Local energies of the spin-1 XXZ chain with single-ion anisotropy

Each site n ∈ ℤ has a spin Sₙ of length 1 (ħ = 1), and

H = Σₙ [SˣₙSˣₙ₊₁ + SʸₙSʸₙ₊₁ + 0.5 [SᶻₙSᶻₙ₊₁ + (Sᶻₙ)²]].

Bound the ground-state energy per site, e, by Barta's inequality with Jastrow functions.

Bounds are rounded outwards (lower ones down, upper ones and ⟨H⟩ up), but values after ≈ are rounded to the nearest. Gaps come from the printed bounds.

Turning S₁, S₃, … by π about z leaves no positive off-diagonal element. The ground state is then nonnegative, so for any ψ > 0, e is an average of the local energy Hψ/ψ per site over configurations, and at least its minimum. For spins of length s and z component m, put ψ = φ Π √binomial(2s, s + m). A step from m to m ± 1 then contributes s ∓ m in place of a square root. In patterns, +, 0 and − are m = 1, 0 and −1.

For φ = 1 the local energy is 1 on the repeated pattern +, −1 on 0, −0.75 on +0, −2 on +−, −7/6 on +0− and −1.375 on +0+−, and a search of all patterns finds nothing lower than −2.

For φ = Πₙ u^((Sᶻₙ)²), lowering Sᶻₙ and raising Sᶻₙ₊₁ multiplies φ by u^(−2Sᶻₙ + 2Sᶻₙ₊₁ + 2) (with the values before the move).

pattern | local energy | at u = 6/5
+ | 1 | 1.0000
0 | −u² | −1.4400
+0 | −0.75 | −0.7500
+− | −2u⁻² | −1.3889
+000 | −0.375 − 0.5u² | −1.0950

Each piece of the local energy depends on at most two consecutive spins, so a configuration is a path through overlapping words, and the lowest is a cycle. The table shows a few, including the lowest from a search of them all, the pattern 0, so e ≥ −1.44. In units of 1/450, the pieces that depend on a word's last spin and on none later add up to 450 on ++, −450 on +0, −625 on +−, −225 on 0+, −648 on 00, −225 on 0−, −625 on −+, −450 on −0, 450 on −−. Each is at least −648.

For φ = Πₙ u^((Sᶻₙ)²) v^(SᶻₙSᶻₙ₊₁), lowering Sᶻₙ and raising Sᶻₙ₊₁ multiplies φ by u^(−2Sᶻₙ + 2Sᶻₙ₊₁ + 2) v^(−Sᶻₙ₋₁ + Sᶻₙ − Sᶻₙ₊₁ + Sᶻₙ₊₂ − 1).

pattern | local energy | at u = 13/14, v = 7/9
+ | 1 | 1.0000
0 | −u²v⁻¹ | −1.1086
+0 | 0.25 − v | −0.5278
+− | −2u⁻²v³ | −1.0914
+0− | −0.5 − (2/3)u⁻²v | −1.1014

With words of four spins, the search finds no cycle below the pattern 0, so e ≥ −1521/1372 ≈ −1.1086.

A matrix-product state of bond dimension 32 gives e ≤ −0.975. Each row below optimizes one factor for every product of z components of its type and of even degree. The factors printed above were simplified, so a row of the same type can do better. A gap is the distance to −0.975 as a fraction of that bound's depth below the infinite-temperature energy of 1/3.

products | factors | e ≥ | gap | some lowest patterns | ⟨H⟩ in ψ | time
one site | 1 | −1.415 | 34% | 0, +− | −0.677 | 0.01 s
pairs, distance ≤ 1 | 2 | −1.104 | 9.9% | 0, +−, +−0 | −0.886 | 0.02 s
pairs, distance ≤ 2 | 3 | −1.082 | 8.2% | 0, +−, +−0 | −0.905 | 0.01 s
pairs, distance ≤ 3 | 4 | −1.043 | 5.2% | 0, +−, ++−− | −0.943 | 0.05 s
pairs, distance ≤ 4 | 5 | −1.038 | 4.8% | 0, +−, ++−−0 | not computed | 0.4 s
degree ≤ 4, distance ≤ 2 | 8 | −1.053 | 6.0% | 0, +−, +0− | −0.883 | 0.05 s
degree ≤ 4, distance ≤ 3 | 17 | −1.023 | 3.7% | 0, +−, +0− | −0.932 | 0.2 s

So local energies and that state give −1.023 ≤ e ≤ −0.975. The lower bound comes from the optimized factors of the row “degree ≤ 4, distance ≤ 3”, by a separate certificate that is not printed. For comparison, locally translation-invariant density matrices on five spins give e ≥ −1.023 (0.2 s).